Order of two Bloch levels at N in a body-centred cubic lattice with space group I2₁3

A particle in the infinite continuum has H = −∇² + V, with

V = −0.4 C₁ + 0.6 C₂
C₁ = sin(x + y) + sin(x − y) + cyclic
C₂ = cos 2x + cos 2y + cos 2z

Lengths are in units of a/2π and energies of (2πħ/a)²/2m, for a cube of side a. Reciprocal vectors G = (h, j, l) have integer entries with h + j + l even, and |G|² = h² + j² + l².

At Bloch vector k = (1/2, 1/2, 0), sector A is even under (x, y, z) → (−x, −y + π, z). Sector B is odd under (−x, −y + π, z). Bound their lowest levels, E_A and E_B, and Δ = E_B − E_A. “+ cyclic” adds the two images, under x → y → z → x, of all the terms before it in its sum.

Bounds are rounded outwards (lower ones down, upper ones up), and each term in a sum's upper bound is rounded up. Percentages and bounds on Δ come from the printed numbers.

Term by term V ≥ −(0.4×6 + 0.6×3) = −4.2, and subdividing the cell proves V ≥ v = −2.17.

Sector A has symmetrized waves of kinetic energy 0.5, 1.5, 1.5, …, of which 13 are needed.

function | kinetic energy t | mean square
f₁ = cos(x/2 + y/2) + sin(x/2 + y/2) | 0.5 | 1
f₂ = cos(x/2 − y/2 + z) − sin(x/2 − y/2 − z) | 1.5 | 1
f₃ = cos(3x/2 − y/2) − sin(3x/2 − y/2) | 2.5 | 1
f₄ = cos(x/2 − 3y/2) + sin(x/2 − 3y/2) | 2.5 | 1
f₅ = cos(3x/2 + y/2 + z) + sin(3x/2 + y/2 − z) | 3.5 | 1
f₆ = sin(3x/2 + y/2 + z) + cos(3x/2 + y/2 − z) | 3.5 | 1
f₇ = cos(x/2 + 3y/2 + z) − sin(x/2 + 3y/2 − z) | 3.5 | 1
f₈ = sin(x/2 + 3y/2 + z) − cos(x/2 + 3y/2 − z) | 3.5 | 1
f₉ = cos(3x/2 + 3y/2) − sin(3x/2 + 3y/2) | 4.5 | 1
f₁₀ = cos(x/2 + y/2 + 2z) + sin(x/2 + y/2 − 2z) | 4.5 | 1
f₁₁ = sin(x/2 + y/2 + 2z) + cos(x/2 + y/2 − 2z) | 4.5 | 1
f₁₂ = cos(5x/2 + y/2) + sin(5x/2 + y/2) | 6.5 | 1
f₁₃ = cos(x/2 + 5y/2) + sin(x/2 + 5y/2) | 6.5 | 1

C₁f₁ = (1/2) f₁ + f₂ − (1/2) f₃ + (1/2) f₄ − (1/2) f₅ + (1/2) f₆ − (1/2) f₇ + (1/2) f₈ − (1/2) f₉
C₂f₁ = (1/2) f₃ + (1/2) f₄ + (1/2) f₁₀ + (1/2) f₁₁ + (1/2) f₁₂ + (1/2) f₁₃
Vf₁ = −0.2 f₁ − 0.4 f₂ + 0.5 f₃ + 0.1 f₄ + 0.2 f₅ − 0.2 f₆ + 0.2 f₇ − 0.2 f₈ + 0.2 f₉ + 0.3 f₁₀ + 0.3 f₁₁ + 0.3 f₁₂ + 0.3 f₁₃

So f₁ has energy θ = 0.5 − 0.2 = 0.3, and squared couplings (after normalization) w₂ = 0.4² = 0.16, w₃ = 0.5² = 0.25, w₄ = 0.1² = 0.01, w₅ = 0.2² = 0.04, w₆ = 0.2² = 0.04, w₇ = 0.2² = 0.04, w₈ = 0.2² = 0.04, w₉ = 0.2² = 0.04, w₁₀ = 0.3² = 0.09, w₁₁ = 0.3² = 0.09, w₁₂ = 0.3² = 0.09 and w₁₃ = 0.3² = 0.09. W = V − v is nonnegative with mean 1.97 in f₁, so Cauchy–Schwarz gives W ≥ |Wf₁⟩⟨Wf₁|/⟨f₁, Wf₁⟩ (Aronszajn). This rank-one term lifts the lowest level of −∇² + v from −1.67 to at least E, for any E between that and the next level, −0.67, at which Σ w/(t + v − E) ≤ 1.97²/(E + 1.67) − 1.97. At E = −0.76 the left side is 0.16/0.09 + 0.26/1.09 + 0.16/2.09 + 0.22/3.09 + 0.18/5.09 ≤ 1.778 + 0.239 + 0.077 + 0.072 + 0.036 = 2.202 and the right is at least 2.294, so E_A ≥ −0.76. V averages 0.2 in f₂, so f₁ + u f₂ has energy (0.3 − 0.8 u + 1.7 u²)/(1 + u²), and u = 0.27 gives E_A ≤ 0.20.

Sector B starts at t = 0.5, 1.5, 1.5, …, of which 13 are needed.

function | t | mean square
g₁ = cos(x/2 + y/2) − sin(x/2 + y/2) | 0.5 | 1
g₂ = cos(x/2 − y/2 + z) + sin(x/2 − y/2 − z) | 1.5 | 1
g₃ = cos(3x/2 − y/2) + sin(3x/2 − y/2) | 2.5 | 1
g₄ = cos(x/2 − 3y/2) − sin(x/2 − 3y/2) | 2.5 | 1
g₅ = cos(3x/2 + y/2 + z) − sin(3x/2 + y/2 − z) | 3.5 | 1
g₆ = sin(3x/2 + y/2 + z) − cos(3x/2 + y/2 − z) | 3.5 | 1
g₇ = cos(x/2 + 3y/2 + z) + sin(x/2 + 3y/2 − z) | 3.5 | 1
g₈ = sin(x/2 + 3y/2 + z) + cos(x/2 + 3y/2 − z) | 3.5 | 1
g₉ = cos(3x/2 + 3y/2) + sin(3x/2 + 3y/2) | 4.5 | 1
g₁₀ = cos(x/2 + y/2 + 2z) − sin(x/2 + y/2 − 2z) | 4.5 | 1
g₁₁ = sin(x/2 + y/2 + 2z) − cos(x/2 + y/2 − 2z) | 4.5 | 1
g₁₂ = cos(5x/2 + y/2) − sin(5x/2 + y/2) | 6.5 | 1
g₁₃ = cos(x/2 + 5y/2) − sin(x/2 + 5y/2) | 6.5 | 1

C₁g₁ = −(1/2) g₁ − g₂ + (1/2) g₃ − (1/2) g₄ + (1/2) g₅ + (1/2) g₆ + (1/2) g₇ + (1/2) g₈ + (1/2) g₉
C₂g₁ = (1/2) g₃ + (1/2) g₄ + (1/2) g₁₀ − (1/2) g₁₁ + (1/2) g₁₂ + (1/2) g₁₃
Vg₁ = 0.2 g₁ + 0.4 g₂ + 0.1 g₃ + 0.5 g₄ − 0.2 g₅ − 0.2 g₆ − 0.2 g₇ − 0.2 g₈ − 0.2 g₉ + 0.3 g₁₀ − 0.3 g₁₁ + 0.3 g₁₂ + 0.3 g₁₃

Here θ = 0.5 + 0.2 = 0.7, and w₂ = 0.4² = 0.16, w₃ = 0.1² = 0.01, w₄ = 0.5² = 0.25, w₅ = 0.2² = 0.04, w₆ = 0.2² = 0.04, w₇ = 0.2² = 0.04, w₈ = 0.2² = 0.04, w₉ = 0.2² = 0.04, w₁₀ = 0.3² = 0.09, w₁₁ = 0.3² = 0.09, w₁₂ = 0.3² = 0.09 and w₁₃ = 0.3² = 0.09. Now W has mean 2.37, and E = −0.73 lies between −1.67 and −0.67. The sum is 0.16/0.06 + 0.26/1.06 + 0.16/2.06 + 0.22/3.06 + 0.18/5.06 ≤ 2.667 + 0.246 + 0.078 + 0.072 + 0.036 = 3.099, against 2.37²/0.94 − 2.37 ≥ 3.605, so E_B ≥ −0.73. V averages −0.2 in g₂, so g₁ + u g₂ has energy (0.7 + 0.8 u + 1.3 u²)/(1 + u²), and u = −0.5 gives E_B ≤ 0.50.

So far −0.93 ≤ Δ ≤ 1.26, which leaves the order open. Now let P project on a sector's n functions of least kinetic energy, listed above or not. Ritz's upper bound ignores the rest. Schur's lower bound keeps the couplings to them, but lowers V to −2.17 among them. Aronszajn's lowers W = V + 2.17 ≥ 0 to WP(PWP)⁻¹PW, and also bounds the second level, which Temple's inequality needs.

sector | n | Ritz (upper) | Schur | Aronszajn | Temple | (upper − best lower)/splitting | time
A | 1 | 0.30 | −0.88 | −0.76 | no bound | 398% | 4 ms
A | 3 | 0.19 | −0.37 | −0.27 | −6.60 | 173% | 4 ms
A | 9 | 0.06 | −0.08 | −0.07 | −0.38 | 49% | 6 ms
A | 20 | −0.0230 | −0.0323 | −0.0317 | −0.0769 | 3.3% | 6 ms
A | 49 | −0.02950 | −0.03001 | −0.03000 | −0.03496 | 0.19% | 10 ms
A | 117 | −0.0299363 | −0.0299380 | −0.0299380 | −0.0299701 | 0.00064% | 37 ms
B | 1 | 0.70 | −0.82 | −0.73 | no bound | 537% | 7 ms
B | 3 | 0.48 | −0.23 | −0.11 | no bound | 222% | 4 ms
B | 9 | 0.33 | 0.17 | 0.18 | −0.68 | 56% | 5 ms
B | 20 | 0.251 | 0.231 | 0.232 | 0.058 | 7.1% | 6 ms
B | 49 | 0.23677 | 0.23632 | 0.23633 | 0.22714 | 0.17% | 11 ms
B | 117 | 0.2363889 | 0.2363860 | 0.2363860 | 0.2362756 | 0.0011% | 29 ms

Hence 0.2663223 ≤ Δ ≤ 0.2663269, and A is lower. Among all the levels at this k (uncertified), E_A is band 1 and E_B is band 2.

First-order perturbation theory gives Δ = 0.4. Second order gives 0.3 − 0.16/1 − 0.26/2 − 0.16/3 − 0.22/4 − 0.18/6 ≈ −0.128 for A, which is provably too low, by about 37% of |Δ|. For B it gives 0.7 − 0.16/1 − 0.26/2 − 0.16/3 − 0.22/4 − 0.18/6 ≈ 0.272, which is provably too high, by about 13% of |Δ|.

Against E_B ≈ 0.2364, at n = 9 the Ritz value, 0.3267, is 0.0903 too high and the Schur bound, 0.1705, is 0.0659 too low. The omitted part of the state has mean kinetic energy 5.3 and mean potential −0.3 (uncertified), where the bound assumes −2.17. Giving every omitted function the least of their kinetic energies, 4.5, makes the Schur bound 0.1163, which multiplies its error by 1.8. Using the floor −4.2 instead makes the Schur bound −0.2259, which multiplies its error by 7.0.